Cutting planes from counting electrons and coupling spins: 8 electrons in 7 orbitals of the formamidinium ion

The formamidinium ion (CH₅N₂⁺, SMILES NC=[NH2+], with its heavy atoms numbered from the left). Bond lengths in Å: N1–C, C–N3 1.30. We keep 8 electrons in 7 localized RHF/6-31G orbitals, and freeze the other 16. Filled in the mean field: 1 = σ(N1–C), 2 = σ(C–N3), 3 = π(N1–C), 4 = π(C–N3). Empty: 5 = π*(N1–C–N3), 6 = σ*(N1–C), 7 = σ*(C–N3).

H = Σ h_pq E_pq + ½ Σ (pq|rs)(E_pq E_rs − δ_qr E_ps), where E_pq = a_p†a_q + b_p†b_q, and a and b annihilate up and down electrons. Our bounds are for this finite model, defined by these rounded integrals, with h_pq = h_qp, (pq|rs) = (qp|rs) = (rs|pq) and all others zero. Repulsion integrals under 15 were replaced by their mean field. All energies are in millihartree.
h11 = −4635, h22 = −4635, h33 = −3531, h44 = −3531, h55 = −3436, h66 = −3329, h77 = −3329, h12 = −109, h16 = 62, h17 = −101, h26 = 101, h27 = −62, h34 = −155, h35 = 111, h45 = 111, h67 = 44
(11|11) = 812, (11|22) = 412, (11|33) = 573, (11|44) = 313, (11|55) = 499, (11|66) = 726, (11|77) = 444, (22|22) = 812, (22|33) = 313, (22|44) = 573, (22|55) = 499, (22|66) = 444, (22|77) = 726, (33|33) = 576, (33|44) = 261, (33|55) = 416, (33|66) = 544, (33|77) = 329, (44|44) = 576, (44|55) = 416, (44|66) = 329, (44|77) = 544, (55|55) = 514, (55|66) = 512, (55|77) = 512, (66|66) = 706, (66|77) = 473, (77|77) = 706
(13|13) = 64, (15|15) = 23, (16|16) = 167, (17|17) = 18, (24|24) = 64, (25|25) = 23, (26|26) = 18, (27|27) = 167, (35|35) = 94, (36|36) = 28, (45|45) = 94, (47|47) = 28, (56|56) = 37, (57|57) = 37, (67|67) = 29
(11|16) = 48, (11|26) = −30, (11|27) = 90, (11|34) = 19, (11|35) = 31, (11|45) = −85, (22|16) = −90, (22|17) = 30, (22|27) = −48, (22|34) = 19, (22|35) = −85, (22|45) = 31, (33|16) = 94, (33|26) = −21, (33|27) = 49, (33|35) = 99, (33|45) = −62, (44|16) = −49, (44|17) = 21, (44|27) = −94, (44|35) = −62, (44|45) = 99, (55|16) = −51, (55|27) = 51, (55|34) = 24, (55|35) = −46, (55|45) = −46, (66|16) = 28, (66|26) = −20, (66|27) = 96, (66|34) = 19, (66|35) = 22, (66|45) = −85, (77|16) = −96, (77|17) = 20, (77|27) = −28, (77|34) = 19, (77|35) = −85, (77|45) = 22
(13|36) = 20, (13|56) = 38, (15|36) = 20, (15|56) = −16, (16|27) = −32, (16|34) = −25, (16|35) = 96, (16|45) = 15, (17|67) = −19, (24|47) = −20, (24|57) = −38, (25|47) = −20, (25|57) = 16, (26|67) = 19, (27|34) = 25, (27|35) = −15, (27|45) = −96, (34|35) = −23, (34|45) = −23

How far can a lower bound on the energy E of the lowest singlet be raised by linear inequalities that can be derived by hand, with no new matrix conditions? The variational 2-RDM (two-electron reduced density matrix) lower bound, or bootstrap, is a semidefinite program. Its unknowns are the one- and two-body moments (expectation values), and it minimizes ⟨H⟩ under conditions that the true state meets. The moments that it finds, the minimizer, need not be those of any state. They can be taken real, and averaged over spin rotations and the changes of orbitals' signs that leave H unchanged. We start with the sum rules ⟨N⟩ = 8, ⟨E_pq N⟩ = 8⟨E_pq⟩ and ⟨S²⟩ = 0, and with ⟨O†O⟩ ≥ 0 for every O that removes two electrons (the P condition), adds two (Q) or moves one (G). At each step we try several further conditions, and keep the cheapest that gains at least two thirds as much as the best.

For orbital 1, say, α1 = a1†a1, β1 = b1†b1, α1′ = 1 − α1, n1 = E11, m1 = 2 − n1, S1 is its spin, and s1 and d1 project on single and double occupation. A configuration lists the number of electrons in each orbital. The upper bound comes from a trial state, here the lowest singlet eigenvector, at −20433.619. Its main configurations, with their weights rounded down, are 2222000 95.5%, 2220200 0.78%, 2202200 0.78%, 1212110 0.70%, 2121101 0.70%, 0222020 0.32%. Numbers are computed in floating point unless they are called proved. Proved bounds are rounded outwards. Unproved energies and gains can be off by 1 in their last digit, as we round them so that they add up. Working uses the printed numbers, an expectation value given without working uses the unrounded moments, and a 0 may be a small number rounded.

Step 1. P, Q and G give −20438.839, which leaves a gap of 5.220. We show a few of the moments, rounded, in units of 10⁻⁴. We mostly pick ones that differ a lot from the trial state's, or that a test below depends on.
moment | meaning | trial state | minimizer
d6 | σ*(N1–C) doubly occupied | 37 | 56
m1n7 | holes in σ(N1–C) times electrons in σ*(C–N3) | 7 | 106
m3n6 | holes in π(N1–C) times electrons in σ*(N1–C) | 89 | 156
n6n7 | electrons in σ*(N1–C) times electrons in σ*(C–N3) | 5 | 114
S3·S6 | spin correlation of π(N1–C) and σ*(N1–C) | 15 | 30
S5·S6 | spin correlation of π*(N1–C–N3) and σ*(N1–C) | −22 | −31
E53² | a pair from π(N1–C) to π*(N1–C–N3) | −1753 | −1952
Against the trial state, the minimizer changes the terms of H that move no electrons by +6.71. Among the others, it saves most on moving a pair from π(N1–C) to π*(N1–C–N3) (−1.87), then a pair from π(C–N3) to π*(N1–C–N3) (−1.87), then a pair from σ(N1–C) to σ*(N1–C) (−1.53).
With K = n5 + n6 + n7 electrons excited, ⟨K(K − 1)⟩/⟨K⟩ would be 1 for double excitations alone. It is 1.00 in the trial state and 1.52 in the minimizer, whose excitations come in larger bunches.

To find the numbered tests, we scan thousands of simple inequalities at the minimizer, and pick a few that it breaks, favouring short ones with a large estimated gain.

(1) The spin of σ*(N1–C) can't pair fully with σ(N1–C) and π*(N1–C–N3) at once. They have spin j ≤ 1, and its product with a spin ½ is at least −(j + 1)/2. So S6·(S1 + S5) ≥ −s6.
⟨s6 + S1·S6 + S5·S6⟩ = 58 + (−46) + (−31) = −19, which is impossible. The trial state gives 5.3. Mixing in 19/24.3 ≈ 78% of the trial state would repair it, so alone it can close at most that much of the gap.

(2) W = S1·S6 − S3·S6 vanishes unless σ*(N1–C) has an unpaired electron. If only orbital 1 has one too, W ≥ −¾, and if only 3 has, W ≥ −¼. If both have, W is 0 in the quartet and ±½√3 in the doublets. So, rounding down, W ≥ −⅞ s6.
⟨⅞ s6 + S1·S6 − S3·S6⟩ = ⅞(58) + (−46) − 30 = −25.25, which is impossible. The trial state gives 2.4.

(3) X = α1′ + α3′ − α6 takes integer values, so X(X − 1) ≥ 0.
⟨½X(X − 1)⟩ = ⟨α6 + α1′α3′ − α1′α6 − α3′α6⟩ = 85 + 9 − 79 − 29 = −14, which is impossible. The trial state gives 0.5.

A condition's cost is its number of Lagrange multipliers: one for an equation or inequality, and r(r + 1)/2 for each spin block with r rows, which makes 3724 for P, Q and G. Its gain is the rise in the bound when we add it and solve again.
condition | cost | gain
(1) alone | 1 | 0.151
(2) alone | 1 | 0.325
(3) alone | 1 | 0.572
(3) for every choice of orbitals | 35 | 1.112
(1) for every choice of orbitals | 105 | 0.437
(2) for every choice of orbitals | 210 | 0.716
We keep (3) for every choice of orbitals, and the gap falls to 4.108.

Step 2.
moment | meaning | trial state | minimizer
d7 | σ*(C–N3) doubly occupied | 37 | 51
m4n7 | holes in π(C–N3) times electrons in σ*(C–N3) | 89 | 147
n6n7 | electrons in σ*(N1–C) times electrons in σ*(C–N3) | 5 | 90
S4·S7 | spin correlation of π(C–N3) and σ*(C–N3) | 15 | 30
E53² | a pair from π(N1–C) to π*(N1–C–N3) | −1753 | −1875
⟨K(K − 1)⟩/⟨K⟩ is 1.46, against 1.00 in the trial state.

(4) X = α2′ + β4′ − α7 takes integer values, so X(X − 1) ≥ 0.
⟨½X(X − 1)⟩ = ⟨α7 + α2′β4′ − α2′α7 − β4′α7⟩ = 84 + 39 − 79 − 47 = −3, which is impossible. The trial state gives 5.2. So alone it can close at most 3/8.2 ≈ 37% of the gap.

(5) The spin of σ*(C–N3) can't pair fully with σ(C–N3) and π*(N1–C–N3) at once. They have spin j ≤ 1. So S7·(S2 + S5) ≥ −s7.
⟨s7 + S2·S7 + S5·S7⟩ = 66 + (−49) + (−37) = −20, which is impossible. The trial state gives 5.3. So alone it can close at most 20/25.3 ≈ 79% of the gap.

(6) The spin of π(C–N3) can couple to σ*(C–N3) only while that holds one electron, and S4·S7 is −¾ in a singlet and ¼ in a triplet. So S4·S7 ≤ ¼ s7.
⟨¼ s7 − S4·S7⟩ = ¼(66) − 30 = −13.5, which is impossible. The trial state gives 4.6. So alone it can close at most 13.5/18.1 ≈ 75% of the gap.

condition | cost | gain
(4) alone | 1 | 0.019
(5) alone | 1 | 0.130
(6) alone | 1 | 0.203
(4), (5) and (6) | 3 | 0.223
(6) for every choice of orbitals | 42 | 0.353
(4) for every choice of orbitals | 105 | 0.037
(5) for every choice of orbitals | 105 | 0.256
(1) for every choice of orbitals | 105 | 0.256
(2) for every choice of orbitals | 210 | 0.526
We keep (6) for every choice of orbitals, and the gap falls to 3.755.

Step 3.
moment | meaning | trial state | minimizer
d7 | σ*(C–N3) doubly occupied | 37 | 48
m1n7 | holes in σ(N1–C) times electrons in σ*(C–N3) | 7 | 75
n6n7 | electrons in σ*(N1–C) times electrons in σ*(C–N3) | 5 | 85
S4·S7 | spin correlation of π(C–N3) and σ*(C–N3) | 15 | 18
E61E53 | electrons from σ(N1–C) to σ*(N1–C) and from π(N1–C) to π*(N1–C–N3) | −1574 | −1616
⟨K(K − 1)⟩/⟨K⟩ is 1.39, against 1.00 in the trial state.

(7) W = 3 S2·S7 − 5 S4·S7 vanishes unless σ*(C–N3) has an unpaired electron. If only orbital 2 has one too, W ≥ −9/4, and if only 4 has, W ≥ −5/4. If both have, W is −½ in the quartet and −3 or 4 in the doublets. So W ≥ −3 s7.
⟨3 s7 + 3 S2·S7 − 5 S4·S7⟩ = 3(71) + 3(−51) − 5(18) = −30, which is impossible. The trial state gives 6.5. So alone it can close at most 30/36.5 ≈ 82% of the gap.

condition | cost | gain
(7) alone | 1 | 0.086
(5) for every choice of orbitals | 105 | 0.023
(7) for every choice of orbitals | 210 | 0.215
(2) for every choice of orbitals | 210 | 0.173
The last addition has cut the gain of (5) for every choice of orbitals from 0.256 to 0.023. We keep (7) for every choice of orbitals, and the gap falls to 3.540.

One more scan finds no promising inequality that differs much from the earlier tests, so we stop.

Erdahl's T1 condition is ⟨O†O + OO†⟩ ≥ 0 for any sum O of products of three annihilators. The three-body terms cancel. T2 is like T1, but for products of a creator followed by two annihilators. T2′ extends T2 by letting each of its two squares add its own single annihilators, on any of the same orbitals, to O.
These three additions cost 287, and close 32% of the gap. Leaving out each addition in turn would lose 0.967, 0.000 and 0.215. So (6) for every choice of orbitals could now be dropped. For comparison, P, Q and G would leave 1.379 with all of T1 at a cost of 6958, or 0.168 with all of T2′ at a cost of 74781. On top of all of T2′, our inequalities would add next to nothing.

For the conditions that we kept, the Lagrange multipliers write H as a constant plus terms with nonnegative expectation values (a sum-of-squares certificate, too long to print). Rounding them and the trial state, checking in exact arithmetic and rounding the result outwards proves −20437.159 ≤ E ≤ −20433.619.
Evaluating the certificate in the trial state shows where the remaining gap is, rounded so as to add up: 0.325 in P, 1.024 in Q, 2.022 in G, 0.098 in (3) for every choice of orbitals and 0.071 in (7) for every choice of orbitals. The other condition has under 0.001.